Density-matrix bounds for HNP⁺ as P–N–H bends, (8e, 8o)

The model geometry is linear, with these bond lengths in Å: P–N 1.46; N–H 1.02. From there the angle P–N–H is set to θ = 90°, 105°, 120°, 135°, 150°, 165° and 180°. At each point H is the Coulomb Hamiltonian of 8 electrons in the 8 natural orbitals of a ¹A′ CASSCF/def2-SVP solution, with 7 inner orbitals (6 a′, 1 a″) kept full. This finite model is defined by its integrals in double precision, and its lower bounds say nothing about the continuum.

Orbitals at 165° (Cs labels; main atomic weights):
1 (a′): σ(P–N, N–H); N 2s 63%, P 3p 20%
2 (a′): σ(P–N, N–H); N 2p 65%, H 1s 18%
3 (a″): π(P–N); N 2p 66%, P 3p 33%
4 (a′): in-plane π(P–N); N 2p 66%, P 3p 32%
5 (a′): in-plane π*(P–N); P 3p 58%, N 2p 31%, non-valence 10%
6 (a″): π*(P–N); P 3p 59%, N 2p 32%
7 (a′): σ*(P–N, N–H); P 3p 38%, N 2s 30%, non-valence 10%
8 (a′): σ*(P–N, N–H); H 1s 50%, N 2p 29%

E(θ) is H's lowest singlet eigenvalue, in millihartree (mEh) from −395.306 hartree. The correlation energy will mean its depth below the restricted Hartree–Fock solution of H that is reached from Φ, the closed-shell determinant of these orbitals with most weight in that state. How do the lower bounds hold up along this path, and do MP2 or coupled cluster fall below them?

Energy bounds are rounded outwards (lower ones down, upper ones up), and MP2, CCSD and CCSD(T) energies towards E. The bounds' gaps, and the percentages that follow, come from the printed numbers.

⟨H⟩ is linear in the one- and two-electron density matrices (the moments), so its minimum under conditions that every state obeys is a lower bound, here certified in interval arithmetic. The minimizing moments are called the optimum. With annihilators a, occupations n = a†a and their total N, ⟨B†B⟩ ≥ 0 for any linear combination B of monomials aa (D), a†a† (Q) or a†a (G). For aaa (T1) or a†aa (T2), the three-electron terms cancel in ⟨B†B + BB†⟩ ≥ 0. The moments are spin-invariant, and obey the sum rules ⟨X(N − 8)⟩ = ⟨XS_z⟩ = 0 for X = 1 or a†a.

Full CI gives the trial state Ψ (¹A′), which is numerically exact, so the gaps below are the lower bounds' own slack.
θ | natural occupations | weight of Φ | correlation energy | E ≤
90° | 1.98 1.97 1.95 1.94 0.06 0.04 0.03 0.02 | 0.93 | 139 | −72.208
105° | 1.98 1.97 1.94 1.94 0.06 0.06 0.02 0.02 | 0.92 | 144 | −94.960
120° | 1.98 1.97 1.94 1.94 0.06 0.06 0.02 0.02 | 0.92 | 147 | −114.530
135° | 1.98 1.98 1.94 1.94 0.06 0.06 0.02 0.02 | 0.92 | 148 | −130.150
150° | 1.98 1.98 1.94 1.94 0.06 0.06 0.02 0.02 | 0.92 | 148 | −141.309
165° | 1.98 1.98 1.94 1.94 0.06 0.06 0.02 0.02 | 0.92 | 148 | −147.963
180° | 1.98 1.98 1.94 1.94 0.06 0.06 0.02 0.02 | 0.92 | 148 | −150.174

Lower bounds, with each gap as a share of the correlation energy:
θ | DQ | DQG | DQG+T1 | DQG+T1+T2
90° | −1010 (675%) | −89.35 (12%) | −78.33 (4.4%) | −72.972 (0.55%)
105° | −1035 (653%) | −111.80 (12%) | −101.12 (4.3%) | −95.824 (0.60%)
120° | −1043 (632%) | −130.84 (11%) | −120.58 (4.1%) | −115.451 (0.63%)
135° | −1046 (619%) | −145.98 (11%) | −136.04 (4.0%) | −131.088 (0.63%)
150° | −1048 (613%) | −156.80 (10%) | −147.04 (3.9%) | −142.246 (0.63%)
165° | −1050 (609%) | −163.26 (10%) | −153.59 (3.8%) | −148.894 (0.63%)
180° | −1051 (609%) | −165.41 (10%) | −155.76 (3.8%) | −151.102 (0.63%)
mean seconds | 0.3 | 0.4 | 1.0 | 6.7

Next is the DQG optimum, uncertified. An eigenvalue is the least value of a condition's mean square over B with coefficients of norm 1 (– if above −10⁻⁵).
θ | DQG gap | largest difference from Ψ's occupations | T1 eigenvalue | T2 eigenvalue | gap closed by T1
90° | 17.142 | 0.012 | −0.0095 | −0.013 | 64%
105° | 16.84 | 0.011 | −0.0093 | −0.013 | 63%
120° | 16.31 | 0.011 | −0.0088 | −0.012 | 63%
135° | 15.83 | 0.010 | −0.0083 | −0.011 | 63%
150° | 15.491 | 0.0096 | −0.0080 | −0.011 | 63%
165° | 15.297 | 0.0089 | −0.0077 | −0.010 | 63%
180° | 15.236 | 0.0086 | −0.0076 | −0.010 | 63%

At 90°, where the DQG gap is largest in mEh, Ψ has the leading weights |22220000⟩ 0.928, |22202000⟩ 0.016, |22111100⟩ 0.013 (digits are occupations of that point's natural orbitals, in order). The DQG optimum violates T1, for example on orbitals 3 [in-plane π(P–N)], 5 [π*(P–N)] and 6 [in-plane π*(P–N)]. Take B₁ = a₆↑a₅↑a₃↓ and B₂ = a₆↑a₅↓a₃↑ (braces are anticommutators).
rounded mean of | Ψ | DQG
{B₁†, B₁} = n₃↓n₅↑n₆↑ + (1−n₃↓)(1−n₅↑)(1−n₆↑) = 1 − n₃↓ − n₅↑ − n₆↑ + n₃↓n₅↑ + n₃↓n₆↑ + n₅↑n₆↑ | 0.0080 | 0.0028
{B₂†, B₂} = n₃↑n₅↓n₆↑ + (1−n₃↑)(1−n₅↓)(1−n₆↑) | 0.0025 | 0.0006
{B₁†, B₂} = [n₆↑ + (1−n₆↑)]a†₃↓a†₅↑a₅↓a₃↑ = a†₃↓a†₅↑a₅↓a₃↑ | 0.0021 | 0.0045
In the last column the cross term's size exceeds the Cauchy–Schwarz limit √(0.0028×0.0006) = 0.0013. For B = B₁ − B₂, ⟨B†B + BB†⟩ = 0.0028 + 0.0006 − 2×0.0045 = −0.0056, against 0.0063 in Ψ. Alone, this 2×2 block gives E ≥ −89.28, closing 0.4% of the gap.

That optimum also violates T2, for example on orbitals 3 [in-plane π(P–N)], 4 [π(P–N)] and 6 [in-plane π*(P–N)]. Take B₁ = a†₄↓a₆↓a₃↑ and B₂ = a†₄↑a₆↑a₃↑.
rounded mean of | Ψ | DQG
{B₁†, B₁} = n₃↑(1−n₄↓)n₆↓ + (1−n₃↑)n₄↓(1−n₆↓) = n₄↓ − n₃↑n₄↓ + n₃↑n₆↓ − n₄↓n₆↓ | 0.0091 | 0.0034
{B₂†, B₂} = n₃↑(1−n₄↑)n₆↑ + (1−n₃↑)n₄↑(1−n₆↑) | 0.0037 | 0.0010
{B₁†, B₂} = −[n₃↑ + (1−n₃↑)]a†₄↑a†₆↓a₆↑a₄↓ = −a†₄↑a†₆↓a₆↑a₄↓ | −0.0021 | −0.0044
In the last column the cross term's size exceeds the Cauchy–Schwarz limit √(0.0034×0.0010) = 0.0018. For B = B₁ + B₂, ⟨B†B + BB†⟩ = 0.0034 + 0.0010 − 2×0.0044 = −0.0044, against 0.0086 in Ψ. Alone, this 2×2 block gives E ≥ −89.30, closing 0.3% of the gap.

At 165°, Ψ has the leading weights |22220000⟩ 0.921, |22111100⟩ 0.017, |22202000⟩ 0.015. The DQG optimum violates T1, for example on orbitals 2 [σ(P–N, N–H)] and 7, 8 [σ*(P–N, N–H)]. For B = a₈↑a₇↑a₂↑, {B†, B} = n₂↑n₇↑n₈↑ + (1−n₂↑)(1−n₇↑)(1−n₈↑) = 1 − n₂↑ − n₇↑ − n₈↑ + n₂↑n₇↑ + n₂↑n₈↑ + n₇↑n₈↑ has the mean 0.0005 in Ψ, but −0.0015 in that optimum. Alone, this inequality gives E ≥ −163.01, closing 1.6% of the gap.

That optimum also violates T2, for example on orbitals 2 [σ(P–N, N–H)], 3 [π(P–N)], 6 [π*(P–N)] and 7, 8 [σ*(P–N, N–H)]. Take B₁ = a†₆↓a₈↑a₇↑ and B₂ = a†₃↓a₈↑a₂↑.
rounded mean of | Ψ | DQG
{B₁†, B₁} = (1−n₆↓)n₇↑n₈↑ + n₆↓(1−n₇↑)(1−n₈↑) = n₆↓ − n₆↓n₇↑ − n₆↓n₈↑ + n₇↑n₈↑ | 0.0263 | 0.0293
{B₂†, B₂} = n₂↑(1−n₃↓)n₈↑ + (1−n₂↑)n₃↓(1−n₈↑) | 0.0028 | 0.0006
{B₁†, B₂} = [n₈↑ + (1−n₈↑)]a†₃↓a†₇↑a₆↓a₂↑ = a†₃↓a†₇↑a₆↓a₂↑ | −0.0051 | −0.0076
In the last column the cross term's size exceeds the Cauchy–Schwarz limit √(0.0293×0.0006) = 0.0042. For B = B₁ + 3B₂, ⟨B†B + BB†⟩ = 0.0293 + 9×0.0006 − 6×0.0076 = −0.0109, against 0.0209 in Ψ. Alone, this 2×2 block gives E ≥ −163.23, closing 0.2% of the gap.

At 180°, Ψ has the leading weights |22220000⟩ 0.921, |22111100⟩ 0.017, |22022000⟩ 0.014. The DQG optimum violates T1, for example on orbitals 2 [σ(P–N, N–H)] and 7, 8 [σ*(P–N, N–H)]. For B = a₈↑a₇↑a₂↑, {B†, B} = n₂↑n₇↑n₈↑ + (1−n₂↑)(1−n₇↑)(1−n₈↑) = 1 − n₂↑ − n₇↑ − n₈↑ + n₂↑n₇↑ + n₂↑n₈↑ + n₇↑n₈↑ has the mean 0.0005 in Ψ, but −0.0017 in that optimum. Alone, this inequality, the better of two tried, gives E ≥ −165.10, closing 2.0% of the gap.

MP2, CCSD (iterated from the CISD amplitudes) and CCSD(T) are floating-point values for the same H, on the restricted Hartree–Fock solution that Φ relaxes to.
θ | HOMO–LUMO gap (hartree) | MP2 | CCSD | CCSD(T)
90° | 0.75 | −70.52 | −70.0 | −70.92
105° | 0.73 | −93.24 | −92.6 | −93.51
120° | 0.72 | −113.32 | −112.2 | −112.94
135° | 0.72 | −129.48 | −127.9 | −128.48
150° | 0.74 | −140.96 | −139.2 | −139.61
165° | 0.76 | −147.75 | −146.00 | −146.26
180° | 0.76 | −149.990 | −148.19 | −148.47
All the values shown lie above the upper bounds, and so above E.

One point's lower bound and another's upper bound enclose E(90°) − E(180°), which the trial energies put at 77.966.
conditions | at least | at most | width over that
DQG | −89.35 − (−150.174) = 60.824 | −72.208 − (−165.41) = 93.202 | 42%
DQG+T1 | −78.33 − (−150.174) = 71.844 | −72.208 − (−155.76) = 83.552 | 15%
DQG+T1+T2 | −72.972 − (−150.174) = 77.202 | −72.208 − (−151.102) = 78.894 | 2.2%
DQG+T1+T2 proves that 180° is the lowest of these points in this orbital space, whereas DQG+T1 cannot rule out 165°.